Bound states of a waveguide junction with three leads

← A · ↑
· B C D
· · · ↓

The lettered columns are 2, 1 and 2 wide, and the rows, from the top, 2 and 2 high. Each arrow continues its row or column to infinity. With hard walls, bound the eigenvalues λₙ of −∇² below the continuum.

Bounds are rounded outwards (lower ones down, upper ones up). Gaps and binding energies come from the printed numbers.

The leads are 2 wide, so the continuum's edge is π²/4 = 2.467401. Cutting off the leads and separating these pieces, with Neumann conditions on all sides that aren't entirely wall, can only lower any level that lies below the edge:

piece | size | hard on | levels/π²
AB | 2×4 | bottom, top | 0 + (1/4)² = 1/16; too high: 0 + (1/2)² = 1/4
C | 1×2 | bottom, top | too high: 0 + (1/2)² = 1/4
D | 2×2 | right | (1/4)² + 0 = 1/16; too high: (1/4)² + (1/2)² = 5/16

With two values below 1/4, at most two levels lie there. Hard walls around BCD give 29/100, too high to show binding.

Cut each lead off. A hard wall at the cut raises the levels. A Robin wall with the coefficient κ = √(t − ε), where t is that lead's threshold, can only lower any level that lies below the energy ε. With ε at the edge, finite elements (Lehmann–Goerisch from below, Ritz from above) bracket the count:

lead kept, in widths | Robin levels ≥ | hard levels ≤ | count | time
0 | 1.517, 1.978, 3.164 | 2.368, 3.366 | 1 to 2 | 0.2 s
1/2 | 1.850, 2.160, 2.930 | 2.025, 2.409, 3.425 | 2 | 0.4 s
3/2 | 1.921, 2.225, 2.611 | 1.931, 2.255, 2.974 | 2 | 0.4 s

Putting ε at each level gives the lower bounds below, and trial tails that decay at the rate κ give the upper ones. Binding is the edge minus the upper bound.

n | κ | lower | upper | binding/edge | gap/binding
1 | 0.7355 | 1.92619 | 1.92627 | 21.9% | 0.015%
2 | 0.4785 | 2.23825 | 2.23830 | 9.29% | 0.022%

So exactly two levels lie below the edge. The maps give the trial probabilities in percent (uncertified), with the sign of ψ, or ± where both signs matter.

n = 1, with 17% in the leads:
 7  ·  ·
15 15 46

n = 2, with 27% in the leads:
+37   ·   ·
+21  ±1 −14